Barta's rule for hard-core bosons on an octahedron

The bonds ⟨ij⟩ are 1–2, 1–3, 1–4, 1–5, 2–3, 2–4, 2–6, 3–5, 3–6, 4–5, 4–6, 5–6. N bosons, at most one to a site, have H = Σ [V nᵢnⱼ + t(bᵢ†bⱼ + bⱼ†bᵢ)]. Does Barta's rule, that E₀ ≥ min Hψ/ψ for positive ψ, apply to the lowest level E₀ of the sector named? Enclose that level.
  (a) N = 4; t = 2; V = −1; even under the site swap (1 2)(3 4)(5 6), even under the site swap (1 5)(2 6)(3 4) and even under the site swap (1 6)(2 5)(3 4)
  (b) N = 4; t = 1; V = 1; even under the site swap (1 2)(3 4)(5 6), even under the site swap (1 5)(2 6)(3 4) and even under the site swap (1 6)(2 5)(3 4)
  (c) N = 4; t = 1; V = 6; even under the site swap (1 2)(3 4)(5 6), even under the site swap (1 5)(2 6)(3 4) and even under the site swap (1 6)(2 5)(3 4)

Bounds are rounded outwards (lower ones down, upper ones up). Percentages come from the rounded numbers as printed.

(a) The amplitudes (with their weights) are ψ₁ on 111100 (2), ψ₂ on 111010 (8), ψ₃ on 110011 (1), ψ₄ on 101110 (2), ψ₅ on 101101 (2). The weight w counts the configurations that share an amplitude, up to a sign. H is symmetric for the squared norm Σ wψ², and ⟨H⟩ = Σ wψ(Hψ)/Σ wψ². Now
  (Hψ)₁ = −5ψ₁ + 8ψ₂ + 4ψ₅
  (Hψ)₂ = 2ψ₁ − ψ₂ + 2ψ₃ + 2ψ₄ + 2ψ₅
  (Hψ)₃ = 16ψ₂ − 4ψ₃
  (Hψ)₄ = 8ψ₂ − 5ψ₄ + 4ψ₅
  (Hψ)₅ = 4ψ₁ + 8ψ₂ + 4ψ₄ − 4ψ₅
The rule needs every off-diagonal element of H to be negative or zero. Around ψ₂ → ψ₁ → ψ₅ → ψ₂ the elements are 2, 4, 8. An odd number are positive, and changing the signs of amplitudes keeps the elements' product. So they cannot all be made negative, and the rule does not apply.

For an upper bound, ψ = (8, −4, 9, 8, −5) has Hψ = (−92, 44, −100, −92, 52) and ⟨H⟩ = (−1472 − 1408 − 900 − 1472 − 520)/(128 + 128 + 81 + 128 + 50) = −5772/515 ≤ −11.2077. Yet (1, 1, 1, 1, 1) goes to (7, 7, 12, 7, 12), from which the rule would give the false E₀ ≥ 7.

Making every off-diagonal element negative can only lower E₀, as replacing ψ by |ψ| shows, and then the rule holds. That matrix maps (10, 6, 9, 10, 12) to (−146, −88, −132, −146, −176), so E₀ ≥ −44/3 ≥ −14.6667. Completing squares keeps the signs:
  ⟨ψ|H + 57/5|ψ⟩ = (1/185)(80ψ₂ + 37ψ₃)² + (1/5)(8ψ₁ + 10ψ₂ + 5ψ₅)² + (1/5)(10ψ₂ + 8ψ₄ + 5ψ₅)² + (2/15)(−5ψ₂ + 6ψ₅)² + (2926/555)ψ₂² ≥ 0,
so E₀ ≥ −57/5.

Hence −11.4 ≤ E₀ ≤ −11.2077, a gap of 3.1% of the trial energy's depth below the best unsymmetrized configuration (at −5). Numerically (uncertified) E₀ ≈ −11.2170, so the lower bound has 95% of the slack.

(b) Now
  (Hψ)₁ = 5ψ₁ + 4ψ₂ + 2ψ₅
  (Hψ)₂ = ψ₁ + 7ψ₂ + ψ₃ + ψ₄ + ψ₅
  (Hψ)₃ = 8ψ₂ + 4ψ₃
  (Hψ)₄ = 4ψ₂ + 5ψ₄ + 2ψ₅
  (Hψ)₅ = 2ψ₁ + 4ψ₂ + 2ψ₄ + 4ψ₅
Around ψ₂ → ψ₁ → ψ₅ → ψ₂ the elements are 1, 2, 4, so again the rule does not apply.

For an upper bound, ψ = (4, −2, 6, 4, −3) has Hψ = (6, −3, 8, 6, −4) and ⟨H⟩ = (48 + 48 + 48 + 48 + 24)/(32 + 32 + 36 + 32 + 18) = 1.44. Yet (1, 1, 1, 1, 1) goes to (11, 11, 12, 11, 12), from which the rule would give the false E₀ ≥ 11.

With its off-diagonal elements made negative, H maps (8, 5, 9, 8, 12) to (−4, −2, −4, −4, −4), so E₀ ≥ −1/2 = −0.5. Better,
  ⟨ψ|H − 7/5|ψ⟩ = (1/65)(40ψ₂ + 13ψ₃)² + (4/45)(9ψ₁ + 10ψ₂ + 5ψ₅)² + (4/45)(10ψ₂ + 9ψ₄ + 5ψ₅)² + (2/765)(−20ψ₂ + 17ψ₅)² + (1504/1105)ψ₂² ≥ 0,
so E₀ ≥ 7/5.

Hence 1.4 ≤ E₀ ≤ 1.44, a gap of 1.6% of the trial energy's depth below the best unsymmetrized configuration (at 4). Numerically E₀ ≈ 1.4384, so the lower bound has 96% of the slack.

(c) Now
  (Hψ)₁ = 30ψ₁ + 4ψ₂ + 2ψ₅
  (Hψ)₂ = ψ₁ + 32ψ₂ + ψ₃ + ψ₄ + ψ₅
  (Hψ)₃ = 8ψ₂ + 24ψ₃
  (Hψ)₄ = 4ψ₂ + 30ψ₄ + 2ψ₅
  (Hψ)₅ = 2ψ₁ + 4ψ₂ + 2ψ₄ + 24ψ₅
Around ψ₂ → ψ₁ → ψ₅ → ψ₂ the elements are 1, 2, 4, so again the rule does not apply.

For an upper bound, ψ = (−2, −2, 11, −2, 11) has Hψ = (−46, −46, 248, −46, 248) and ⟨H⟩ = (184 + 736 + 2728 + 184 + 5456)/(8 + 32 + 121 + 8 + 242) = 3096/137 ≤ 22.5986. Yet (3, 3, 2, 3, 2) goes to (106, 106, 72, 106, 72), from which the rule would give the false E₀ ≥ 106/3.

With its off-diagonal elements made negative, H maps (3, 2, 7, 3, 8) to (66, 43, 152, 66, 172), so E₀ ≥ 43/2 = 21.5. Better,
  ⟨ψ|H − 45/2|ψ⟩ = (1/6)(16ψ₂ + 3ψ₃)² + (1/15)(15ψ₁ + 8ψ₂ + 4ψ₅)² + (1/15)(8ψ₂ + 15ψ₄ + 4ψ₅)² + (1/195)(56ψ₂ + 13ψ₅)² + (340/39)ψ₂² ≥ 0,
so E₀ ≥ 45/2.

Hence 22.5 ≤ E₀ ≤ 22.5986, a gap of 7.0% of the trial energy's depth below the best unsymmetrized configuration (at 24). Numerically E₀ ≈ 22.5969, so the lower bound has 98% of the slack.